The one-dimensional soft-Coulomb model of H₅⁺

Four electrons on a continuous line repel by w(r) = 1/√(r² + 1), in atomic units. Fixed nuclei of charges 1, 1, 1, 1 and 1 at x = −5, −2.5, 0, 2.5 and 5 attract each with v(x) = −1/√((x + 5)² + 1) − 1/√((x + 2.5)² + 1) − 1/√(x² + 1) − 1/√((x − 2.5)² + 1) − 1/√((x − 5)² + 1). E is the lowest triplet. Nuclear repulsion is not included.

Bounds, including those on v and orbital energies, are rounded outwards (lower ones down, upper ones up). Gaps come from the printed numbers.

Cutting the line at ±13 with Neumann conditions can only lower E, and v ≥ −0.416 outside. With one, two, three or four electrons out there, their repulsion dropped and the rest bounded as below, the energy is at least −4.698 − 0.416 = −5.114, −3.525 − 2 × 0.416 = −4.357, −1.959 − 3 × 0.416 = −3.207 or −4 × 0.416 = −1.664. So a lower bound for |x| < 13 holds on the whole line, up to −5.114.

At the nuclei, v(0) = −1/√26 − 1/√7.25 − 1 − 1/√7.25 − 1/√26 = −2.135, v(2.5) = −1/√57.25 − 1/√26 − 1/√7.25 − 1 − 1/√7.25 = −2.071 and v(5) = −1/√101 − 1/√57.25 − 1/√26 − 1/√7.25 − 1 = −1.799. Inside the cuts, orbitals 1 to 5 have energies of at least −1.959, −1.803, −1.628, −1.426, −1.246. Dropping w gives E ≥ −2 × 1.959 − 1.803 − 1.628 = −7.349.

A preliminary trial state gives E ≤ −5.45. Bazley's inequality w ≥ P[P(w + c)⁻¹P]⁻¹P − c holds for any projection P and shift c > 0. If P keeps the orbital products with energy under the cutoff −5.45 + 6c, all others stay at or above −5.45, and a finite matrix gives the bound. Projected singly, the pairs in the orbitals (1,1,2,3), even or odd under exchange, would trade means for harmonic means:
pair | number | ⟨w⟩ | 1/⟨1/(w + 0.05)⟩ − 0.05
(1,1) even | 1 | 0.550 | 0.436
(1,2) odd | 1.5 | 0.426 − 0.138 ≈ 0.288 | 0.249
(1,2) even | 0.5 | 0.426 + 0.138 ≈ 0.564 | 0.453
(1,3) odd | 1.5 | 0.386 − 0.081 ≈ 0.305 | 0.265
(1,3) even | 0.5 | 0.386 + 0.081 ≈ 0.467 | 0.309
(2,3) odd | 1 | 0.384 − 0.125 ≈ 0.259 | 0.198
First order is about −7.349 + 0.550 + 1.5 × 0.288 + 0.5 × 0.564 + 1.5 × 0.305 + 0.5 × 0.467 + 0.259 ≈ −5.135. The cutoff −5.15 keeps 349 triplets and gives −5.466. The best trial state's main configurations in the first eight orbitals have these uncertified weights.
orbitals | energy | in that matrix's lowest state | in the best trial state
(1,1,2,3) | −2 × 1.959 − 1.803 − 1.628 = −7.349 | 0.4818 | 0.4742
(1,1,3,4) | −2 × 1.959 − 1.628 − 1.426 = −6.972 | 0.1918 | 0.1924
(1,1,2,5) | −2 × 1.959 − 1.803 − 1.246 = −6.967 | 0.1351 | 0.1353
(1,1,4,5) | −2 × 1.959 − 1.426 − 1.246 = −6.590 | 0.0398 | 0.0408
(1,2,3,3) | −1.959 − 1.803 − 2 × 1.628 = −7.018 | 0.0346 | 0.0344
(2,2,3,4) | −2 × 1.803 − 1.628 − 1.426 = −6.660 | 0.0297 | 0.0304
(1,2,2,4) | −1.959 − 2 × 1.803 − 1.426 = −6.991 | 0.0259 | 0.0258
all others | – | 0.0613 | 0.0667

Rayleigh–Ritz with walls at ±13 gives upper bounds, and gaps are relative to w's effect, 1.89.
c | cutoff | Neumann states | lower | upper | gap | time
0.05 | −5.15 | 349 | −5.4652 | −5.4584 | 0.36% | 0.17 s
0.2 | −4.25 | 1152 | −5.4619 | −5.4599 | 0.11% | 0.88 s
So −5.4619 ≤ E ≤ −5.4599. The trial state has ⟨Σw⟩ ≈ 1.62 and largest natural occupations 1.850, 1.032, 0.967, 0.123, with 0.7797, 0.7569, 0.9268, 0.7569 and 0.7797 electrons nearest to x = −5, −2.5, 0, 2.5 and 5.

Moving the five nuclei gives:
spacings | nuclear repulsion | that plus E
1.5, 1.5, 1.5, 1.5 | 4w(1.5) + 3w(3) + 2w(4.5) + w(6) = 3.7657 | [−2.9372, −2.9323]
2, 2, 2, 2 | 4w(2) + 3w(4) + 2w(6) + w(8) = 2.9693 | [−3.0402, −3.0358]
2.5, 2.5, 2.5, 2.5 | 4w(2.5) + 3w(5) + 2w(7.5) + w(10) = 2.43774 | [−3.0242, −3.0221]
3, 3, 3, 3 | 4w(3) + 3w(6) + 2w(9) + w(12) = 2.0620 | [−2.9699, −2.9660]
4, 4, 4, 4 | 4w(4) + 3w(8) + 2w(12) + w(16) = 1.5707 | [−2.8485, −2.8459]
So along this path the total has a local minimum between (1.5, 1.5, 1.5, 1.5) and (2.5, 2.5, 2.5, 2.5).